Two-mode Dicke model of 4 + 20 qubits with a diamagnetic term and a direct dipole coupling

Qubits with Pauli matrices X, Y, Z form groups of N = 4 and 20, and Σₛ sums over group s. They couple to two untruncated modes through q = a + a†, q′ = b + b† and yₛ = ΣₛXᵢ/√Nₛ. In units of a's quantum,
H = a†a + 2.25b†b + 0.125Σ₁Zᵢ + Σ₂Zᵢ + 0.1q² + 0.3qy₁ + 0.6qy₂ + 0.5q′y₂ − 0.25y₁y₂.
Enclose the ground energy E over all spin sectors, and ⟨q²⟩.

Bounds are rounded outwards (lower ones down, upper ones up), and product states' energies are rounded up. Gaps come from the printed numbers.

With |A|² = A†A, a†a = |a − a†|²/4 + q²/4 − 1/2, so the commuting coordinates x = (q, q′, y₁, y₂) have the potential xᵀKx/4, with K = [1.4, 0, 0.6, 1.2; 0, 2.25, 0, 1; 0.6, 0, 0, −0.5; 1.2, 1, −0.5, 0]. The qubits' splittings are Δ = 0.25, 2. If each group were an oscillator (Holstein–Primakoff), the squared frequencies would be the eigenvalues of diag(1, 2.25, 0.25, 2)(K + diag(0, 0, 0.25, 2)), so z⁴ − 10.525z³ + 25.99640625z² − 7.08390625z − 3.6590625 = 0 and z ≈ −0.254, 0.649, 3.20, 6.93. A negative root means that ⟨X⟩ = 0 is unstable at large N, so there is no estimate. A product state with ⟨X⟩ = 0.985, 0.517, and each mode in its best Gaussian state, gives E ≤ −21.642. Ritz's method on 18480 permutation-symmetric states about ⟨X⟩ = 0 gives E ≤ −21.770, a gain of C ≈ 0.128.

From below, subtract |A|²/4 for one operator A on each mode and each qubit, as if the ground state were a Gaussian in x.
For a: A = (a − a†) + 1.054q − 0.049q′ + 0.925y₁ + 0.469y₂. Its commutator leaves (1.054 − 1)/2 = 0.027.
For b: A = 1.5(b − b†) − 0.074q + 1.467q′ + 0.177y₁ + 0.406y₂. Its commutator leaves (2.2005 − 2.25)/2 = −0.02475.
For a qubit of group 1: A = −icY + 1.196(X − y₁/√4) + (0.069q + 0.008q′ + 0.177y₁ − 0.047y₂)/√4. Its own X has the weight 1.196 + (0.177 − 1.196)/4 = 0.94125, so c = 0.25/0.94125 ≈ 0.26560 makes the commutator supply 0.125Z. In the sum over the group, Σ(X − y/√N)² = N − y² and its cross terms cancel, so the group costs 4(c² + 1.196²)/4 ≤ 1.501.
For a qubit of group 2: A = −icY + 1.535(X − y₂/√20) + (0.526q + 0.304q′ − 0.712y₁ + 1.401y₂)/√20. Its own X has the weight 1.535 + (1.401 − 1.535)/20 = 1.5283, so c = 2/1.5283 ≈ 1.3086, and the cost is 20(c² + 1.535²)/4 ≤ 20.344.
Let W's rows be the linear forms in x that end each A. What is left of K is
K + diag(0, 0, 1.196², 1.535²) − WᵀW = [0.002171, −0.000252, 0.000447, 0.002035; −0.000252, 0.00303, 0.000698, 0.001851; 0.000447, 0.000698, 0.005189, 0.000144; 0.002035, 0.001851, 0.000144, 0.006418].
That is positive semidefinite, with the nonzero pivots 0.0022, 0.0030, 0.0049, 0.0029, so E ≥ 0.027 − 0.02475 − 1.501 − 20.344 = −21.84275.

With more digits, and with parts of W left out:
restriction | lower bound | gap/C | time
no x in the modes' A (adiabatic) | −23.360 | 12 | 10 ms
W diagonal | −23.838 | 16 | 10 ms
no q or q′ in the qubits' A | −22.012 | 1.9 | 20 ms
no y in the modes' A | −22.299 | 4.1 | 20 ms
no restriction | −21.833 | 0.49 | 10 ms

Re-optimized squares give H + 0.05q² ≥ −21.472 and H − 0.05q² ≥ −22.387. Subtracting E ≤ −21.77 and dividing shows 5.96 ≤ ⟨q²⟩ ≤ 12.34 in the ground state, where a's vacuum has 1.

With one thing changed, and C taken afresh in each row:
change | product state's ⟨X⟩ | its energy | oscillator estimate | E | gap/C
mode–qubit couplings × 0.25 | 0, 0 | −20.40839 | −20.46432 | [−20.45996, −20.45963] | 0.0064
× 0.5 | 0.573, 0.098 | −20.4185 | unstable | [−20.5394, −20.5360] | 0.029
× 0.75 | 0.922, 0.262 | −20.663 | unstable | [−20.819, −20.788] | 0.25
× 1.5 | 0.998, 0.877 | −29.358 | unstable | [−29.541, −29.412] | 2.4
× 2 | 0.999, 0.959 | −44.675 | unstable | [−44.812, −44.696] | 5.5
each N × 4 | 0.985, 0.517 | −86.844 | unstable | [−87.028, −86.970] | 0.46
each N × 20 | 0.985, 0.517 | −434.588 | unstable | [−434.771, −434.714] | 0.45